Barta bounds for the 5gφ level of NC¹²⁺ at R = 0.8

An electron in ℝ³ has H = −½Δ − 7/r_A − 6/r_B in atomic units, with A and B fixed 0.8 apart. With ξ = (r_A+r_B)/0.8 and η = (r_B−r_A)/0.8, 5gφ is ρ³e^(3iφ)f(ξ)g(η), in cylindrical ρ and φ, where f has no node and g has one node. We enclose its energy E without any integral.

Bounds are rounded outwards (lower ones down, upper ones up). Gaps come from the printed bounds.

For E = −(25/8)p², 2r_Ar_B(H−E) acts on fg as the sum of
X = −(ξ²−1)∂² − 8ξ∂ + p²(ξ²−1) − 10.4ξ and Y = −(1−η²)∂² + 8η∂ + p²(1−η²) − 0.8η.
X's lowest eigenvalue α and Y's second β grow with p and cancel at 5gφ, so α + β ≥ 0 at some p proves E ≥ −(25/8)p². Barta's inequality, applied between the nodes, keeps them within the ranges of Xf/f and Yg/g for trial functions with the right numbers of nodes. These ratios have poles unless Xf and Yg vanish at the nodes.

From below, take p = 1.036, t = (ξ−1)/(ξ+1) in [0,1), and f = (ξ+1)^(1.02) e^(−1.036ξ)h(t). Then Xf/f has the term (2.072×5.02 − 10.4)ξ ≥ 0.00144, and the rest is −6.1934 − 4.1004t − [t(1−t)²h″ + (4 − 4.104t − 4.04t²)h′]/h. Put h = exp(∫v dt) with v = 0.4. That makes the rest
−7.7934 − 2.6188t + 1.936t² − 0.16t³,
whose turning and end values are −7.7934 at t = 0, −8.7361 at 0.75 and −8.6362 at 1. Adding the ξ term's 0.00144, α ≥ −8.735.
Put g = (η−0.02)exp(∫v dη) with v = ℓ + (η−0.02)(0.1), where ℓ ≈ 0.0800 has the least degree that makes Yg vanish at 0.02. Then Yg/g = 1.0733 − 0.8η − 1.0733η² − (1−η²)(0.1061 + 0.0156η + 0.01η²) + 8η(0.0780 + 0.1η) − (−7.8032 − 0.1601η − 0.2η²), the last bracket coming from differentiating the factor (η−0.02). That is
8.7704 − 0.0313η + 0.0228η² + 0.0156η³ + 0.01η⁴,
whose turning and end values are 8.8189 at η = −1, 8.7628 at 0.43 and 8.7875 at 1. So β ≥ 8.762, α + β ≥ 0.027, and E ≥ −(25/8)(1.036)² ≥ −3.355. Here and below, coefficients are shown rounded, but each step and value uses the exact ones.

From above, take p = 1.02, and f = (ξ+1)^(1.09) e^(−1.02ξ)h(t). Then Xf/f has the term (2.04×5.09 − 10.4)ξ ≤ −0.0164, and the rest is −6.5836 − 4.4581t − [t(1−t)²h″ + (4 − 3.9t − 4.18t²)h′]/h. Put h = exp(∫v dt) with v = 0.56. That makes the rest
−8.8236 − 2.5877t + 2.968t² − 0.3136t³,
whose turning and end values are −8.8236 at t = 0, −9.4167 at 0.47 and −8.7569 at 1. Adding the ξ term's −0.0164, α ≤ −8.773.
Put g = (η−0.02)exp(∫v dη) with v = ℓ + (η−0.02)(0.09), where ℓ ≈ 0.0800 has the least degree that makes Yg vanish at 0.02. Then Yg/g = 1.0404 − 0.8η − 1.0404η² − (1−η²)(0.0961 + 0.0141η + 0.0081η²) + 8η(0.0782 + 0.09η) − (−7.8232 − 0.1601η − 0.18η²)
= 8.7675 − 0.0282η − 0.0524η² + 0.0141η³ + 0.0081η⁴,
whose turning and end values are 8.7373 at η = −1, 8.7711 at −0.25 and 8.7091 at 1. So β ≤ 8.772, α + β ≤ −0.001, and E ≤ −(25/8)(1.02)² ≤ −3.251.

At p = 1.036, α's floor −8.735 becomes −10.30 without the coefficient 0.4. At p = 1.036, β's floor 8.762 becomes 6.83 with the node 0.02 at −0.03, 6.88 with the node 0.02 at 0.07 and 8.00 without the coefficient 0.1. Without (ξ+1)^(1.02), Xf/f would fall like −2.112ξ and give no bound.

Tuning p, the nodes and the polynomials in the two exponents, of the listed degrees in t and η, gives these bounds on E. It starts from a fit to the finite-difference results below. The slack is how far the floors lie under α and β at the true p.
degrees | lower | upper | gap/(−E) | slack under α, β | time
0, 1 | −3.67 | −2.78 | 27% | 2, 0.8 | 20 ms
0, 2 | −3.55 | −2.82 | 22% | 2, 0.002 | 40 ms
1, 3 | −3.344 | −3.266 | 2.3% | 0.02, 0.0003 | 60 ms
1, 4 | −3.344 | −3.266 | 2.3% | 0.02, 1×10⁻⁵ | 60 ms
2, 5 | −3.3416 | −3.3401 | 0.045% | 0.003, 2×10⁻⁶ | 70 ms
3, 7 | −3.34111 | −3.34094 | 0.0051% | 9×10⁻⁵, <10⁻⁶ | 80 ms
4, 9 | −3.3410924 | −3.3410862 | 0.00019% | 2×10⁻⁵, <10⁻⁶ | 0.1 s

Finite differences, uncertified, give E ≈ −3.34109 and α = −β ≈ −8.775, with g vanishing at η ≈ 0.021.